Exactly solvable pieces for the spin-1 Heisenberg model on a four-coordinated hexagonal net, J = (2/3, 1)

Spins 1 sit on an infinite four-coordinated hexagonal net. Its 3D cell has six sites (A1 to A6), and A3(−1,0,−1) is A3 shifted by (−1,0,−1) cells. Each cell's twelve bonds form two symmetry classes:
class 1, J₁ = 2/3: A1–A2, A1–A5, A2–A3(−1,0,−1), A3–A4, A4–A6, A5–A6(−1,0,0) (making chains)
class 2, J₂ = 1: A1–A3, A1–A6(0,1,−1), A2–A4(0,1,0), A2–A5(0,1,−1), A3–A6(0,1,1), A4–A5(0,0,1) (making chains)
H = Σ J Sᵢ·Sⱼ counts each bond once, with ħ = 1. Bound the ground-state energy per site, e.

Decimal bounds are rounded outwards (lower ones down, upper ones up). Gaps and percentages come from the printed numbers.

Let cₖ be the mean of ⟨S·S⟩ over class k. The classes have 1 and 1 bonds per site, so e = (2/3)c₁ + c₂. An operator inequality on a small piece, averaged over its symmetry copies, constrains c₁ and c₂ in any state. Minimizing e under such constraints gives a lower bound. A piece's sites are numbered as listed, and a sum of spins shares its letter with its quantum number.

Single bonds allow −2 ≤ c₁, c₂ ≤ 1, so e ≥ −10/3, with the optimum c = (−2, −2).

Stars.
(a) On the three-arm star {A1, A2, A3, A6(0,1,−1)}, K = S₂+S₃+S₄ and T = S₁+K give S₁·K = (1/2)T(T+1) − (1/2)K(K+1) − 1, with minimum −4 at (K, T) = (3, 2) (next −3 at (2, 1), then −2 at (1, 0)). Its bonds 1–2 (class 1) and 1–3, 1–4 (class 2) give c₁ + 2c₂ ≥ −4, which the last optimum's −6 violates.
(b) On the four-arm star {A1, A2, A3, A5, A6(0,1,−1)}, K = S₂+S₃+S₄+S₅ and T = S₁+K give S₁·K = (1/2)T(T+1) − (1/2)K(K+1) − 1, with minimum −5 at (K, T) = (4, 3) (next −4 at (3, 2), then −3 at (2, 1)). Its bonds 1–2, 1–4 (class 1) and 1–3, 1–5 (class 2) give 2c₁ + 2c₂ ≥ −5, which the last optimum's −8 violates.
By (a) and (b), e = (1/3)(c₁ + 2c₂) + (1/6)(2c₁ + 2c₂) ≥ −4/3 − 5/6 = −13/6, now at c = (−1, −3/2).

Trial states give upper bounds.
Point the spins in a plane, with A1 at 0°, A2 at 135°, A3 at 175°, A4 at 310°, A5 at 225°, A6 at 90°, and turn them by 0°, 0° and 260° per cell along the three axes. Then c₁ = (2/3)cos 135° + (1/3)cos 140° and c₂ = (1/3)cos 170° + (2/3)cos 175°, so e ≤ −1.4769.
Put A2, A4 and A5 down and A1, A3 and A6 up, reversing with each step along the second axis. Then 6 of 6 and 4 of 6 bonds are antiparallel, so c = (−1, −1/3) and e ≤ −1.
On each antiparallel bond, with i up and j down, now apply exp(−2iθ SˣᵢSʸⱼ), and write s = sin θ, u = cos θ. These gates commute, and a partner of spin S shortens a site's mean spin by u^(2S). Summing 2S over a site's partners gives m = 6 (A1, A3, A4, A5) and 8 (A2, A6). With g = uᵐ⁻¹, a gated bond's ⟨S·S⟩ is multiplied by gᵢgⱼ + s(gᵢ + gⱼ), and any other's by u^(2S) for each partner that its ends don't share:
  c₁ = −(1/3)u¹⁰ − (2/3)u¹² − (4/3)su⁵ − (2/3)su⁷
  c₂ = −(1/3)u¹² − (2/3)su⁵ − (2/3)su⁷
At s = 0.19, c ≈ (−1.1545, −0.4943) and e ≤ −1.2639.

Each row keeps the pieces above it, except in the last column. Gaps run from the exact fractions above to the −1.4769 of the coplanar state, relative to its magnitude.
pieces added | inequalities kept for these pieces (the strongest for each left side) | e ≥ | gap | e ≥ from these and single bonds
single bonds | 4 | −3.3334 | 126% | −3.3334
stars | 5 | −2.1667 | 47% | −2.1667
Of the inequalities kept in all rows together, three aren't printed above, as no bound in the table needs them.

So −2.1667 ≤ e ≤ −1.4769. The coplanar state, with c ≈ (−0.7268, −0.9924), leaves slack 1.2884 in (a) and 1.5616 in (b). Multiplied by 1/3 and 1/6, that is 62% and 38% of the gap of 0.6898. With e ≤ −1.4769, the inequalities above force c₁ ≤ 0.785; c₂ ≤ −0.143.

Varying J₁ alone also uses:
  2c₂ ≥ −3, from equal weights on the two-arm star {A1, A3, A6(0,1,−1)}
  2c₁ + c₂ ≥ −4, from equal weights on the three-arm star {A1, A2, A3, A5}
The bound is then a broken line:
J₁ | optimal c | e ≥
0 to 1 | (−1, −3/2) | −3/2 − J₁
1 to 2 | (−3/2, −1) | −1 − (3/2)J₁